Contact forces on a line: energy bounds for AABB and AAABB with masses 3 : 4

Particles on a continuous line, at zero total momentum, have H = Σpᵢ²/2mᵢ − Σgᵢⱼ δ(xᵢ − xⱼ), with ħ = 1, masses m_A = 3 and m_B = 4, and couplings g_AA = 1, g_AB = 3 and g_BB = 2. Like particles are bosons. Bound the bottom E of the spectrum of AABB and AAABB, and test its stability.

Bounds given as decimals are rounded outwards (lower ones down, upper ones up), and decimal values of ε down. Percentages come from the printed numbers.

Pairs. If the kinetic energy is shared out as Σaᵢⱼpᵢⱼ², with pᵢⱼ conjugate to xᵢ − xⱼ, each attractive pair contributes at least −g²/4a. With μ the reduced mass, the naive a = 1/[2μ(N − 1)], for N particles, drops the pairs' overall motion, and Hall and Post's a = (mᵢ + mⱼ)/(2μΣm) does not. Their optimized version also mixes spectators' momenta into each pᵢⱼ (particles are numbered alphabetically). Percentages are gaps to the best upper bound, relative to its size.
For AABB, the attractive pairs AA, AB and BB get a = (1/9, 7/72, 1/12) and E ≥ −9/4 + 4 × (−162/7) − 12 = −2991/28 (93%), or a = (1/7, 7/48, 1/7) and E ≥ −7/4 + 4 × (−108/7) − 7 = −1973/28 (27%). With p₁₂ = (p₁ − p₂)/2, p₁₃ = (p₁ − p₃)/2 − (1/8)p₂ − (1/24)p₄ and p₃₄ = (p₃ − p₄)/2, the shares can be a = (0.062155, 0.17355, 0.10416), rounded down, and E ≥ −65.49 (18%).
For AAABB, the attractive pairs AA, AB and BB get a = (1/12, 7/96, 1/16) and E ≥ 3 × (−3) + 6 × (−216/7) − 16 = −1471/7 (125%), or a = (2/17, 49/408, 2/17) and E ≥ 3 × (−17/8) + 6 × (−918/49) − 17/2 ≥ −127.29 (36%). With p₁₂ = (p₁ − p₂)/2, p₁₄ = (p₁ − p₄)/2 − (9/64)(p₂ + p₃) − (5/64)p₅ and p₄₅ = (p₄ − p₅)/2, the shares can be a = (0.057881, 0.15016, 0.089643), rounded down, and E ≥ −114.02 (22%).

Orderings. Cut space into the orderings of the particles, and split each contact's g into shares y and y′ for the two orderings that meet there. In one ordering, give the particles numbers u that step up by y from left to right. Completing the squares |∂ᵢΨ + 2mᵢuᵢΨ|², with Σmu shifted to 0, absorbs those shares and leaves the energy ε = −2[Σmu² − (Σmu)²/Σm], so E ≥ min ε. One choice is y = g/2. Another is Barta's, 2mᵢuᵢ = −∂ᵢ ln ψ for ψ = exp(−Σκᵢⱼ|xᵢ − xⱼ|) with κ = μg, and then ε is ψ's local energy. Mirror images are counted together.
For AABB, κ = 3/2 (AA), 36/7 (AB) and 4 (BB).
ordering | ε for y = g/2 | 2mu from ψ | its ε
AABB | −1105/28 | −165/14, −123/14, 44/7, 100/7 | −1861/28
ABAB | −549/7 | −165/14, −4, 3/2, 100/7 | −1429/28
ABBA | −52 | −165/14, −4, 4, 165/14 | −50.31
BAAB | −199/4 | −100/7, −3/2, 3/2, 100/7 | −51.78
Halving is limited by ABAB, where u = (0, 3/2, 3, 9/2) and E ≥ −2[117 − 33²/14] = −549/7 (42%). Barta's choice is limited by AABB, and gives E ≥ −1861/28 (20%).
For AAABB, κ = 3/2 (AA), 36/7 (AB) and 4 (BB).
ordering | ε for y = g/2 | 2mu from ψ | its ε
AAABB | −1019/17 | −93/7, −72/7, −51/7, 80/7, 136/7 | −5851/49
AABAB | −2019/17 | −93/7, −72/7, 8/7, 3, 136/7 | −4699/49
AABBA | −1409/17 | −93/7, −72/7, 8/7, 64/7, 93/7 | −4267/49
ABAAB | −1733/17 | −93/7, −64/7, 0, 3, 136/7 | −4339/49
ABABA | −144 | −93/7, −64/7, 0, 64/7, 93/7 | −3907/49
BAAAB | −67 | −136/7, −3, 0, 3, 136/7 | −4771/49
Halving is limited by ABABA, where u = (0, 3/2, 3, 9/2, 6) and E ≥ −2[225 − 51²/17] = −144 (54%). Barta's choice is limited by AAABB, and gives E ≥ −5851/49 (28%).

Best shares. Maximizing min ε, with y + y′ ≥ g at each contact, is a convex problem, whose solution is rounded here. The last column compares its multipliers with the orderings' probabilities in the best one-term trial state, each rounded so that they add up to 1. For AABB:
ordering | y | ε | probability
AABB | 0.5, 1.971, 1 | −55.52 | 0.314 / 0.285
ABAB | 1.4, 1.029, 1.428 | −55.56 | 0.343 / 0.356
ABBA | 1.572, 1, 1.572 | −55.52 | 0.202 / 0.207
BAAB | 1.6, 0.5, 1.6 | −55.51 | 0.141 / 0.152
So E ≥ −55.56, and with six decimals in y, E ≥ −55.54 (0.23%, 0.06 s).
For AAABB:
ordering | y | ε | probability
AAABB | 0.5, 0.5, 2.199, 1 | −93.69 | 0.170 / 0.153
AABAB | 0.5, 1.632, 0.801, 1.614 | −93.70 | 0.196 / 0.192
AABBA | 0.5, 1.81, 1, 1.386 | −93.67 | 0.251 / 0.261
ABAAB | 1.119, 1.368, 0.5, 1.757 | −93.66 | 0.189 / 0.192
ABABA | 1.243, 1.19, 1.19, 1.243 | −93.70 | 0.124 / 0.131
BAAAB | 1.881, 0.5, 0.5, 1.881 | −93.71 | 0.070 / 0.071
So E ≥ −93.71, and with six decimals in y, E ≥ −93.68 (0.32%, 0.03 s).

Upper bounds. The state exp(−Σ c × gap between neighbours) is continuous if each rate c depends only on the two groups that the gap separates, and an ordering then has weight Π1/c, as does its mirror image.
For AABB, ψ has c = 165/14 (A|ABB), 100/7 (B|AAB), 144/7 (AA|BB) and 221/14 (AB|AB), and the weighted mean of its unrounded ε gives E ≤ −55.23. Rates (12, 14, 20, 16) give −55.30, and a sum of six such terms gives −55.41 (2.8 s).
For AAABB, ψ has c = 93/7 (A|AABB), 136/7 (B|AAAB), 165/7 (AA|ABB), 157/7 (AB|AAB) and 216/7 (BB|AAA), and the weighted mean of its ε gives E ≤ −93.02. Rates (14, 19, 23, 23, 29) give −93.22, and a sum of six such terms gives −93.38 (0.9 s).

Result. The same method bounds the fragments, whose energies are the break-up thresholds. For AABB, −55.54 ≤ E ≤ −55.41. The thresholds obey E(ABB) ≥ −25.74, E(AAB) ≥ −19.49, E(AB) + E(AB) ≥ −15.43 and E(BB) + E(AA) ≥ −4.75, so AABB is stable by at least 29. For AAABB, −93.68 ≤ E ≤ −93.38. The thresholds obey E(AABB) ≥ −55.54, E(AAAB) ≥ −35.99, E(AAB) + E(AB) ≥ −27.21 and E(ABB) + E(AA) ≥ −26.49, and the rest are no lower than the last, so AAABB is stable by at least 37.